Ground-state bootstrap of a chain of quartic oscillators

On the whole of ℝ³, with ħ = 1, H = ½(p_x² + p_y² + p_z²) + V and
  V = 0.5(x² + y² + z²) + 0.5(x⁴ + y⁴ + z⁴) + 2(xy + yz).
Bound the ground energy E₀ on both sides.

Bounds, including derived ones, are rounded outwards (lower ones down, upper ones up). Widths, growth factors and percentages come from the printed numbers, and keep two significant digits.

Expanded, V = 0.5x⁴ + 0.5y⁴ + 0.5z⁴ + 0.5x² + 2xy + 0.5y² + 2yz + 0.5z². The ground state is invariant under (x, y, z) → (−x, −y, −z) and (x, z) → (z, x). The partial derivatives of V are
  V_x = 2x³ + x + 2y
  V_y = 2y³ + 2x + y + 2z
  V_z = 2z³ + 2y + z
Stationarity, ⟨[H, O]⟩ = 0, gives
  O = xp_x: ⟨p_x²⟩ = 2⟨x⁴⟩ + ⟨x²⟩ + 2⟨xy⟩
  O = yp_y: ⟨p_y²⟩ = 2⟨y⁴⟩ + 2⟨xy⟩ + ⟨y²⟩ + 2⟨yz⟩
  O = xp_y − yp_x: −2⟨x³y⟩ + 2⟨xy³⟩ + 2⟨x²⟩ + 2⟨xz⟩ − 2⟨y²⟩ = 0
  O = yp_z − zp_y: −2⟨y³z⟩ + 2⟨yz³⟩ − 2⟨xz⟩ + 2⟨y²⟩ − 2⟨z²⟩ = 0
So E₀ = ⟨ε⟩, with ε = 1.5x⁴ + 1.5y⁴ + 1.5z⁴ + x² + 4xy + y² + 4yz + z².

Every state has ⟨O†O⟩ ≥ 0, and the ground state also has ⟨O†[H, O]⟩ ≥ 0, as O cannot lower its energy. For O = ∂_x + W, with a polynomial W, these are ⟨P⟩ ≥ 0 and ⟨N⟩ ≥ 0, where
  P = xV_x + W² − W_x, N = ½V_xx − 2WV_x + 0.5|∇W|², and likewise in the other variables.

From below:
  O = ∂_x + 1.4x + 0.7y − 0.2z: P₁ = 2x⁴ + 2.96x² + 3.96xy − 0.56xz + 0.49y² − 0.28yz + 0.04z² − 1.4
  O = ∂_y + 0.7x + 1.4y + 0.7z: P₂ = 2y⁴ + 0.49x² + 3.96xy + 0.98xz + 2.96y² + 3.96yz + 0.49z² − 1.4
  O = ∂_z − 0.2x + 0.7y + 1.4z: P₃ = 2z⁴ + 0.04x² − 0.28xy − 0.56xz + 0.49y² + 3.96yz + 2.96z² − 1.4
  ε − 0.5P₁ − 0.5P₂ − 0.5P₃ = 0.5x⁴ + 0.5y⁴ + 0.5z⁴ − 0.745x² + 0.18xy + 0.07xz − 0.97y² + 0.18yz − 0.745z² + 2.1
This equals 0.77 + vᵀGv, where the positive pivots of G's Gaussian elimination show that it is a sum of squares:
  v = (z², yz, y², xz, xy, x², 1), G = [0.5, 0, −0.04, 0, −0.045, −0.04, −0.3725; 0, 0.08, 0, 0.045, 0.016, −0.045, 0.09; −0.04, 0, 0.5, −0.016, 0, −0.04, −0.485; 0, 0.045, −0.016, 0.08, 0.045, 0, 0.035; −0.045, 0.016, 0, 0.045, 0.08, 0, 0.09; −0.04, −0.045, −0.04, 0, 0, 0.5, −0.3725; −0.3725, 0.09, −0.485, 0.035, 0.09, −0.3725, 1.33], pivots ≈ 0.50, 0.080, 0.50, 0.054, 0.049, 0.45, 0.034
Hence E₀ ≥ 0.77.

From above:
  O = ∂_x + 2.35x + 0.249y + 0.016z: N₄ = −9.4x⁴ − 0.996x³y − 0.064x³z − 1.7x² − 9.898xy − 0.032xz − 0.996y² − 0.064yz + 3.2923785
  O = ∂_y + 0.249x + 2.46y + 0.249z: N₅ = −0.996xy³ − 9.84y⁴ − 0.996y³z − 0.996x² − 10.338xy − 1.992xz − 1.92y² − 10.338yz − 0.996z² + 3.587801
  O = ∂_z + 0.016x + 0.249y + 2.35z: N₆ = −0.064xz³ − 0.996yz³ − 9.4z⁴ − 0.064xy − 0.032xz − 0.996y² − 9.898yz − 1.7z² + 3.2923785
  −ε − 0.22N₄ − 0.18N₅ − 0.22N₆ = 0.568x⁴ + 0.21912x³y + 0.01408x³z + 0.17928xy³ + 0.01408xz³ + 0.2712y⁴ + 0.17928y³z + 0.21912yz³ + 0.568z⁴ − 0.44672x² + 0.05248xy + 0.37264xz − 0.21616y² + 0.05248yz − 0.44672z² − 2.09445072
This equals −2.62 + vᵀGv:
  v = (z², yz, y², xz, xy, x², 1), G = [0.568, 0.10956, −0.084, 0.00704, −0.108, −0.121, −0.22336; 0.10956, 0.168, 0.08964, 0.108, 0.0618, −0.108, 0.02624; −0.084, 0.08964, 0.2712, −0.0618, 0.08964, −0.084, −0.10808; 0.00704, 0.108, −0.0618, 0.242, 0.108, 0.00704, 0.18632; −0.108, 0.0618, 0.08964, 0.108, 0.168, 0.10956, 0.02624; −0.121, −0.108, −0.084, 0.00704, 0.10956, 0.568, −0.22336; −0.22336, 0.02624, −0.10808, 0.18632, 0.02624, −0.22336, 0.52554928], pivots ≈ 0.57, 0.15, 0.18, 0.061, 0.041, 0.22, 0.018
Hence E₀ ≤ 2.62.

Give weight 1 to x, y and z and weight 2 to each momentum. Both conditions, for all O up to a total weight, and stationarity, for products of two such O, form a semidefinite program in the moments. Its least and greatest ⟨H⟩ bound E₀, and its duals are checked exactly. The width between the bounds is relative to the zero-point energy, E₀ − min V ≈ 2.93.

constraints | free moments | lower | upper | width | seconds
⟨V⟩ with position moments only | 13 | −1.1668 | none | — | 0.02
weight 2, without ⟨O†[H, O]⟩ ≥ 0 | 12 | 0.87 | none | — | 0.03
weight 2 (13 operators) | 12 | 0.87 | 2.36 | 0.51 | 0.05
weight 3 (32 operators) | 32 | 1.751 | 1.92 | 0.058 | 0.1
weight 4 (71 operators) | 65 | 1.76565 | 1.777 | 0.0039 | 1
weight 5 (140 operators) | 129 | 1.7658987 | 1.765944 | 1.5×10⁻⁵ | 10
weight 6 (259 operators) | 225 | 1.76590002 | 1.76590010 | 2.7×10⁻⁸ | 94

Trial states give E₀ ≤ 2.08 (Hartree product) and E₀ ≤ 1.76590005 (24 oscillator states a variable). The bootstrap's upper bound passes the first at weight 3.

With constraints left out at weight 4, each bound's distance from the opposite end of the best interval, [1.76590002, 1.76590005], grows by the factor in brackets:

restriction | lower | upper
no product of two momenta | 1.7645 (×5.6) | 1.787 (×1.9)
⟨O†O⟩ only without momenta | 1.53 (×940) | 1.88 (×10)
⟨O†O⟩ only to weight 3 | 1.7590 (×28) | 1.848 (×7.4)
no O of weight 4 acts on x or z | 1.7584 (×30) | 1.88 (×10)
no O of weight 4 acts on y | 1.7572 (×35) | 1.861 (×8.6)

The same constraints bound other means. The further columns are uncertified.

mean of | certified at weight 4 | a loose optimum at weight 2, without ⟨O†[H, O]⟩ ≥ 0 | Hartree product state
x² | [0.4132, 0.4201] | 0.80 | 0.38
y² | [0.505, 0.520] | 1.09 | 0.46
xy | [−0.240, −0.228] | −0.69 | −0.13
xz | [0.1305, 0.1389] | 0.49 | 0.097
x⁴ | [0.441, 0.454] | 0.64 | 0.38
p_x² | [0.8393, 0.8475] | 0.70 | 0.89

The covariance of x and y is in [−0.240, −0.228], so they are anticorrelated. The variance of y is at least 0.505, so the dipole sum rule makes its polarizability at least 4 × 0.505² ≥ 1.020. A Gaussian with variances 0.29, 0.28 and 0.29, centred at (−0.19, 0.27, −0.19), gives E₀ ≤ 2.104, above the best upper bound by 12% of the zero-point energy.